Two-sided bounds for a Dirac particle in the cut-off Coulomb potential

In the continuum in two dimensions (ħ = c = 1, unit mass), the radial Dirac equations are G′ + κG/r = (1 + E − V)F and F′ − κF/r = (1 − E + V)G, with V = −0.8/(r + 0.2). Bound the lowest level above −1 for κ = −1/2, κ = −3/2 and κ = 1/2. Errors are relative to the binding energy 1 − E.

Bounds are rounded outwards (lower ones down, upper ones up). Errors come from the printed numbers.

Eliminating F shows that Q = ∫[(G′ + κG/r)²/(1 + E − V) + (1 − E + V)G²] dr vanishes on an eigenfunction. Its denominator is positive for E > −1, as V ≤ 0. Completing the square with any guess y(r) for −F/G gives Q ≥ ∫(1 + y²)(L − E)G² dr, where L = V + (1 − y² + y′ − 2κy/r)/(1 + y²). So E ≥ inf L. Since Q falls as E rises, any G with Q < 0 at a trial energy under 1 puts a level below it (Talman's minimax). Averages are taken in G². From a simple start, and with coefficients from convex optimization, each step adds the term that does best and can be rounded and proved in interval arithmetic, with near ties going to the shorter formula. A few of the others, picked by rank, are compared with it, using unrounded and uncertified optima. The tables give L at a few radii, the lower bound's error, and the time to round and prove it. Errors are measured from the middle of a validated node count's interval.

Take κ = −1/2.
1. With y = 0.5, L = V + (0.75 + 0.5/r)/1.25 ≥ 0.256, tightest at r ≈ 0.48.
2. Adding 1/(0.5 + r) removes 94% of the error. That gain would be 93% as large with e^(−2r) and 46% with r/(0.0025 + r²). With y = 0.59 − 0.25/(0.5 + r), y′ + y/r = 0.59/r − 0.5/(r(1 + 2r)²) and L ≥ 0.478, tightest at r ≈ 0.28 and 2.9.
3. Adding 1/(0.1 + r) removes 80% of the error. That gain would be 95% as large with e^(−10r) and 29% with r/(5 + r). With y = 0.576 − 0.229/(0.5 + r) − 0.0118/(0.1 + r), y′ + y/r = 0.576/r − 0.458/(r(1 + 2r)²) − 0.118/(r(1 + 10r)²) and L ≥ 0.4897, tightest at r ≈ 0.28 and 1.5.
4. Adding r/√(0.0025 + r²) removes 63% of the error. That gain would be 97% as large with r/(0.01 + r²) and 13% with 1/(1 + r). With y = 0.596 − 0.223/(0.5 + r) − 0.01495/(0.1 + r) − 0.02346r/√(0.0025 + r²), y′ + y/r = 0.596/r − 0.446/(r(1 + 2r)²) − 0.1495/(r(1 + 10r)²) − 0.9384(1 + 200r²)/(1 + 400r²)^(3/2) and L ≥ 0.4915, tightest at r ≈ 0.25 and 1.2.
A node count gives 0.492560 < E < 0.492561.
step | L(0.1) | L(0.42) | L(1) | L(2) | L(4) | error | time
1 | 1.933 | 0.262 | 0.333 | 0.436 | 0.510 | 47% | 20 ms
2 | 0.632 | 0.482 | 0.483 | 0.479 | 0.479 | 2.9% | 0.1 s
3 | 0.5407 | 0.4909 | 0.4903 | 0.4901 | 0.4930 | 0.56% | 0.3 s
4 | 0.5016 | 0.4926 | 0.4917 | 0.4926 | 0.4963 | 0.21% | 0.4 s
G = √r e^(−0.86r) has ⟨V⟩ ≈ −0.837551 and ⟨0.86²/(1.4939 − V)⟩ ≈ 0.331389, whose sum is below −0.5061, so E ≤ 0.4939 (0.26%). G = √r e^(−0.88√(r² + 0.01)) has ⟨V⟩ ≈ −0.8433707 and ⟨(0.88r/√(0.01 + r²))²/(1.49272 − V)⟩ ≈ 0.3360830, whose sum is below −0.50728, so E ≤ 0.49272 (0.031%). The Schrödinger equation gives about 0.5108, rest mass included, which these bounds exclude even without the node count.

Take κ = −3/2. As V ≥ −0.8/r, E ≥ √(1 − (0.8/1.5)²) ≥ 0.845 (24%).
1. With y = 0.25, L = V + (0.9375 + 0.75/r)/1.0625 ≥ 0.8676, tightest at r ≈ 3.1.
2. Adding r/(0.5 + r) removes 94% of the error. That gain would be 97% as large with r/(0.25 + r²). With y = 0.096 + 0.163r/(0.5 + r), y′ + 3y/r = 0.288/r + 0.652(2 + 3r)/(1 + 2r)² and L ≥ 0.87427, tightest at r ≈ 2.2 and ∞.
3. Adding r/(0.2 + r) removes 97% of the error. That gain would be 96% as large with r/(0.04 + r²). The constant drops out. With y = 0.0945r/(0.5 + r) + 0.16398r/(0.2 + r), y′ + 3y/r = 0.378(2 + 3r)/(1 + 2r)² + 0.8199(4 + 15r)/(1 + 5r)² and L ≥ 0.874718, tightest at r ≈ 1.5 and 5.5.
A node count gives 0.87473129 < E < 0.87473130.
step | L(0.8) | L(2.1) | L(3.7) | L(6.1) | L(10) | error | time
1 | 0.9647 | 0.8707 | 0.8680 | 0.8711 | 0.8745 | 5.7% | 20 ms
2 | 0.88106 | 0.87429 | 0.87438 | 0.87443 | 0.87441 | 0.37% | 0.1 s
3 | 0.874880 | 0.874722 | 0.874720 | 0.874719 | 0.874722 | 0.011% | 0.2 s
G = r^(3/2) e^(−0.5r) has ⟨V⟩ ≈ −0.24374043 and ⟨0.5²/(1.874744 − V)⟩ ≈ 0.11848429, whose sum is below −0.125256, so E ≤ 0.874744 (0.010%). G = r^1.48 e^(−0.491r) has ⟨V⟩ ≈ −0.242578812 and ⟨(0.02/r + 0.491)²/(1.874737 − V)⟩ ≈ 0.117315301, whose sum is below −0.125263, so E ≤ 0.874737 (0.0046%).

Take κ = 1/2.
1. With y = −0.348/r + 0.08, y′ − y/r = 0.696/r² − 0.08/r and L ≥ 0.734, tightest at r ≈ 1.5.
2. Adding r/(0.5 + r) removes 96% of the error. That gain would be 96% as large with 1/(1 + r). With y = −0.27/r − 1.08 + 1.35r/(0.5 + r), y′ − y/r = 0.54/r² + 1.08/r − 5.4r/(1 + 2r)² and L ≥ 0.8386, tightest at r ≈ 0.47 and 2.5.
3. Adding r/(1 + r) removes 90% of the error. That gain would be 93% as large with e^(−0.5r). With y = −0.3423/r − 0.72 + 0.596r/(0.5 + r) + 0.4133r/(1 + r), y′ − y/r = 0.6846/r² + 0.72/r − 2.384r/(1 + 2r)² − 0.4133r/(1 + r)² and L ≥ 0.84224, tightest at r ≈ 3.0.
A node count gives 0.842662 < E < 0.842663.
step | L(0.3) | L(1.3) | L(2.8) | L(4.8) | L(8) | error | time
1 | 1.770 | 0.737 | 0.790 | 0.853 | 0.901 | 69% | 0.1 s
2 | 0.8576 | 0.8430 | 0.8388 | 0.8428 | 0.8485 | 2.6% | 0.2 s
3 | 0.84980 | 0.84272 | 0.84225 | 0.84249 | 0.84315 | 0.27% | 0.3 s
G = r^(3/2) e^(−0.66r) has ⟨V⟩ ≈ −0.313577 and ⟨(2/r − 0.66)²/(1.8456 − V)⟩ ≈ 0.159121, whose sum is below −0.1544, so E ≤ 0.8456 (1.9%). G = r^1.23 e^(−0.55r) has ⟨V⟩ ≈ −0.3154120 and ⟨(1.73/r − 0.55)²/(1.84284 − V)⟩ ≈ 0.1582476, whose sum is below −0.15716, so E ≤ 0.84284 (0.11%).

Without the node counts, the best bounds above put E(−3/2) − E(−1/2) between 0.3819 and 0.3833, and E(1/2) − E(−3/2) between −0.03250 and −0.03187, which fixes the sign of this spin–orbit splitting.